Rydberg blockade on an 11-site fragment of the face-centred cubic lattice, at detuning Δ = 3

Among 11 atoms, the blockaded pairs are 1–3, 1–4, 1–5, 1–6, 2–3, 2–8, 2–9, 3–4, 3–5, 3–8, 3–9, 4–6, 4–9, 5–6, 5–10, 6–7, 6–10, 6–11, 7–10, 7–11, 8–9, 10–11. No such pair may be doubly excited. In units of half the Rabi frequency, H = −Σ σˣᵢ − Δk on the allowed configurations, where k counts excited atoms and Δ = 3. Bound the lowest energy E₀.

Bounds, including those on Hψ/ψ, ⟨k⟩ and the cliques' levels, are rounded outwards (lower ones down, upper ones up). Widths come from the printed bounds.

Keeping the blockade only inside the cliques {1,4}, {2,3,8,9}, {5}, {6,7,10,11} enlarges the space, which can only lower the energy. Each clique is then a superatom whose drive grows as √size, with lowest level −(3 + √(9 + 4×4))/2 = −4, −(3 + √(9 + 4×2))/2 > −3.562 and −(3 + √(9 + 4×1))/2 > −3.303, so E₀ ≥ −2×4 − 3.562 − 3.303 = −14.865.

Off-diagonal elements are ≤ 0, so E₀ ≥ min Hψ/ψ for any ψ > 0 (Barta). The N(k) configurations with k excitations leave at most F(k) atoms free to be excited. Take ψ = 1.36ᵏ. Then Hψ/ψ (last column) is lowest for an excited set that leaves the most free:
k | N | such a set | its free atoms | F | −k/1.36 − 3k − 1.36F ≥
0 | 1 | {} | {1…11} | 11 | −14.96
1 | 11 | {2} | {1,4,5,6,7,10,11} | 7 | −13.26
2 | 33 | {2,4} | {5,7,10,11} | 4 | −12.92
3 | 25 | {2,4,5} | {7,11} | 2 | −13.93
4 | 4 | {2,4,5,7} | {} | 0 | −14.95
So this ψ gives E₀ ≥ −14.96. From above, ψ = 4.1ᵏ weights the rows by N×16.81ᵏ ≈ 1, 185, 9325, 118,753, 319,397. The unrounded weights give ⟨k⟩ ≥ 3.691, so E₀ ≤ −(3 + 2/4.1)⟨k⟩ ≤ −12.87.

Now let ψ be any function of k. Barta gives E₀ ≥ −14.27 if every ratio r(k) = ψ(k+1)/ψ(k) has F(k)r(k) ≤ 14.27 − 3k − k/r(k−1). Rounding each down:
  r(0) = 14.27/11 → 1.297
  r(1) = (14.27 − 3 − 1/1.297)/7 → 1.499
  r(2) = (14.27 − 6 − 2/1.499)/4 → 1.733
  r(3) = (14.27 − 9 − 3/1.733)/2 → 1.769
and finally 14.27 − 12 − 4/1.769 ≈ 0.0088 ≥ 0. This is a tridiagonal eigenproblem with squared off-diagonals (k+1)F(k) = 11, 14, 12, 8. Rayleigh's upper bound replaces F(k) by its mean (k+1)N(k+1)/N(k), giving 11, 2²×33/11 ≈ 12.0, 3²×25/33 ≈ 6.82, 4²×4/25 ≈ 2.56.

Or each excited atom brings its own factor:
atoms | neighbours | factor | true occupation ≈
2, 7, 8, 11 | 2: {3,8,9} | 1.71 | 0.43
1 | 1: {3,4,5,6} | 0.6 | 0.001
4, 5 | 4: {1,3,6,9} | 2.42 | 0.91
9, 10 | 9: {2,3,4,8} | 0.6 | 0.001
3, 6 | 3: {1,2,4,5,8,9} | 0.25 | <0.0001
Of the 74 configurations, none is worse than the first of these three:
  {3,6} excited, none free: −6 − 2/0.25 ≥ −14.000
  {1,9,10} excited, none free: −9 − 3/0.6 ≥ −14.000
  {2,4,5,7} excited, none free: −12 − 2/1.71 − 2/2.42 ≥ −13.997
So E₀ ≥ −14.000, against −14.96 with one factor.

Barta's and Rayleigh's bounds, each optimized separately, with parameters counted after symmetry and widths relative to the 1.73744 that driving provably gains below −12:
  ψ(k), from the two tridiagonal eigenvalues (4 parameters): [−14.2645, −12.9391], 76%
  a factor per excited atom (5 parameters): [−13.9941, −13.7371], 15%
  × a function of k (8 parameters): [−13.7797, −13.7372], 2.4%
  × a factor per free atom (12 parameters): [−13.7394, −13.7374], 0.12%
  × second-neighbour pair factors (17 parameters): [−13.73760, −13.73744], 0.0092%
  eigenvector (all 74 configurations): [−13.73745, −13.73744]

Eigenvectors also give E₀ ≥ −12.8574 at Δ = 2.75 and −14.6311 at 3.25. By concavity in Δ, the ground state's ⟨k⟩ lies between 4(13.73744 − 12.8574) = 3.52016 and 4(14.6311 − 13.73744) = 3.57464. So a measurement finds one of the 4 maximum independent sets with probability ≥ ⟨k⟩ − 3 ≥ 0.52016 (numerically 0.62).